A quantum dot of eleven unit cubes in two layers

Layer 1:
A B ·
C D ·
E F ·

Layer 2:
· · ·
G H I
J K ·

Layers are stacked along z, with x to the right and y up the page. Bound the lowest eigenvalue λ of the continuum −∇² in the union of A to K, with ψ = 0 on its surface. How much does λ rise when one cube is removed?

Bounds, including those on each rise, are rounded outwards (lower ones down, upper ones up). Gaps and rises come from the printed bounds.

Enlarging the dot lowers λ, so the enclosing 3×3×2 box gives λ ≥ π²(1/9 + 1/9 + 1/4) ≥ 4.660. The ball of the same volume 11, with a radius just under 1.3797, lies lower too (Faber–Krahn), so λ ≥ π²/1.3797² ≥ 5.184. Along a wall-to-wall chord of length ℓ, the kinetic energy is at least π²/ℓ² per unit probability. Summed over the axis-parallel chords through a point, 1/ℓ² is 1/9 + 1/4 + 1/4 = 11/18 in C, D, E, F, G and H; 1/4 + 1/4 + 1/4 = 3/4 in J and K; 1/9 + 1/4 + 1 = 49/36 in A and B; 1/9 + 1 + 1 = 19/9 in I. So λ ≥ 11π²/18 ≥ 6.031.

A plane section, which costs at least its own lowest level (certified separately), can replace two of the chords. Each cube then pays for its section and for the chord normal to it.

normal | sections and their lower bounds | a cheapest cube | λ ≥
x | ACEGJ, BDFHK 4.69; I 19.73 | G: 4.69 + π²/9 | 5.78
y | CDGHI 4.69; EFJK 4.93; AB 12.33 | C: 4.69 + π²/9 | 5.78
z | ABCDEF 3.56; GHIJK 4.69 | C: 3.56 + π²/4 | 6.02

The inscribed 2×2×2 box CDEFGHJK gives λ ≤ 3π²/4 ≤ 7.403. A better trial state mixes the normalized ground states of three boxes, each extended by zero: u₁ on CDEFGHJK (2×2×2, level 7.403), u₂ on ABCDEF (2×3×1, level 13.44) and u₃ on GHI (3×1×1, level 20.84). Where they overlap, (∫uᵢuⱼ, ∫∇uᵢ·∇uⱼ) is (0.486, 2.94) for u₁u₂; (0.291, 1.77) for u₁u₃. These are rounded to the safe side, and ψ = 20u₁ + 2u₂ + u₃ has ∫ψ² ≥ 455.52 and ∫|∇ψ|² ≤ 3341.8, so λ ≤ 7.337.

Hersch's method gives each shared face its own number p, and adds p∫ψ² over that face to the energy on one side and −p∫ψ² on the other, which changes nothing in total. Each cube then separates into intervals with these Robin coefficients at their ends (∞ at walls), and λ is at least the lowest cube's level. The table gives each interval's two coefficients and its ground state, with rounded constants and coordinates measured within the cube, and adds up the exact levels, each rounded down.

cube | x ends: ground state | y | z | level ≥
A | (∞, −0.05): sin(1.54x) | (−2.35, ∞): sinh(2.30(1−y)) | (∞, ∞): sin(πz) | 2.36 − 5.31 + 9.86 = 6.91
B | (0.05, ∞): sin(1.60(1−x)) | (−2.39, ∞): sinh(2.35(1−y)) | (∞, ∞): sin(πz) | 2.56 − 5.51 + 9.86 = 6.91
C | (∞, −0.08): sin(1.52x) | (0.16, 2.35): sin(1.22(1−y) + 0.48) | (∞, 0.35): sin(1.77z) | 2.30 + 1.49 + 3.12 = 6.91
D | (0.08, ∞): sin(1.62(1−x)) | (0.2, 2.39): sin(1.25(1−y) + 0.48) | (∞, 0.14): sin(1.66z) | 2.62 + 1.55 + 2.73 = 6.90
E | (∞, −0.05): sin(1.54x) | (∞, −0.16): sin(1.46y) | (∞, −0.02): sin(1.56z) | 2.36 + 2.13 + 2.42 = 6.91
F | (0.05, ∞): sin(1.60(1−x)) | (∞, −0.2): sin(1.43y) | (∞, −0.08): sin(1.52z) | 2.56 + 2.05 + 2.30 = 6.91
G | (∞, −0.02): sin(1.56x) | (0.16, ∞): sin(1.67(1−y)) | (−0.35, ∞): sin(1.31(1−z)) | 2.42 + 2.77 + 1.71 = 6.90
H | (0.02, 3.58): sin(1.25(1−x) + 0.34) | (0.38, ∞): sin(1.78(1−y)) | (−0.14, ∞): sin(1.48(1−z)) | 1.56 + 3.17 + 2.17 = 6.90
I | (−3.58, ∞): sinh(3.57(1−x)) | (∞, ∞): sin(πy) | (∞, ∞): sin(πz) | −12.78 + 9.86 + 9.86 = 6.94
J | (∞, −0.09): sin(1.51x) | (∞, −0.16): sin(1.46y) | (0.02, ∞): sin(1.58(1−z)) | 2.28 + 2.13 + 2.50 = 6.91
K | (0.09, ∞): sin(1.63(1−x)) | (∞, −0.38): sin(1.28y) | (0.08, ∞): sin(1.62(1−z)) | 2.64 + 1.64 + 2.62 = 6.90

Hence λ ≥ 6.90, set by D, G, H and K, which beats the planes' 6.02. Subdividing tightens this. Each row below uses the optimal p on its grid for the lower bound, and Rayleigh–Ritz with piecewise triquadratic functions for the upper one. Graded parts grow as 1:3:5 from both ends.

parts per side | numbers p | functions | lower | upper | gap/upper | time
1 | 16 | 35 | 6.92 | 7.21 | 4.0% | 10 ms
2 equal | 196 | 463 | 6.99 | 7.13 | 2.0% | 40 ms
4 equal | 1840 | 4607 | 7.048 | 7.112 | 0.90% | 0.4 s
4 graded | 1840 | 4607 | 7.065 | 7.108 | 0.60% | 0.4 s
6 graded | 6516 | 16655 | 7.083 | 7.105 | 0.31% | 3.2 s

Removing a cube can only raise λ. The same method encloses the new level, here for seven of the cubes, favouring the well-occupied ones, beside the (uncertified) probability that each held before. Rises are measured from [7.083, 7.105].

removed | probability | lower | upper | rise
A | 0.5% | 7.239 | 7.269 | 1.8% to 2.7%
C | 15% | 10.08 | 10.34 | 41% to 46%
D | 15% | 10.27 | 10.50 | 44% to 49%
G | 12% | 9.93 | 10.20 | 39% to 45%
H, which cuts off I | 13% | 10.07 | 10.31 | 41% to 46%
J | 11% | 9.33 | 9.59 | 31% to 36%
K | 11% | 9.45 | 9.69 | 33% to 37%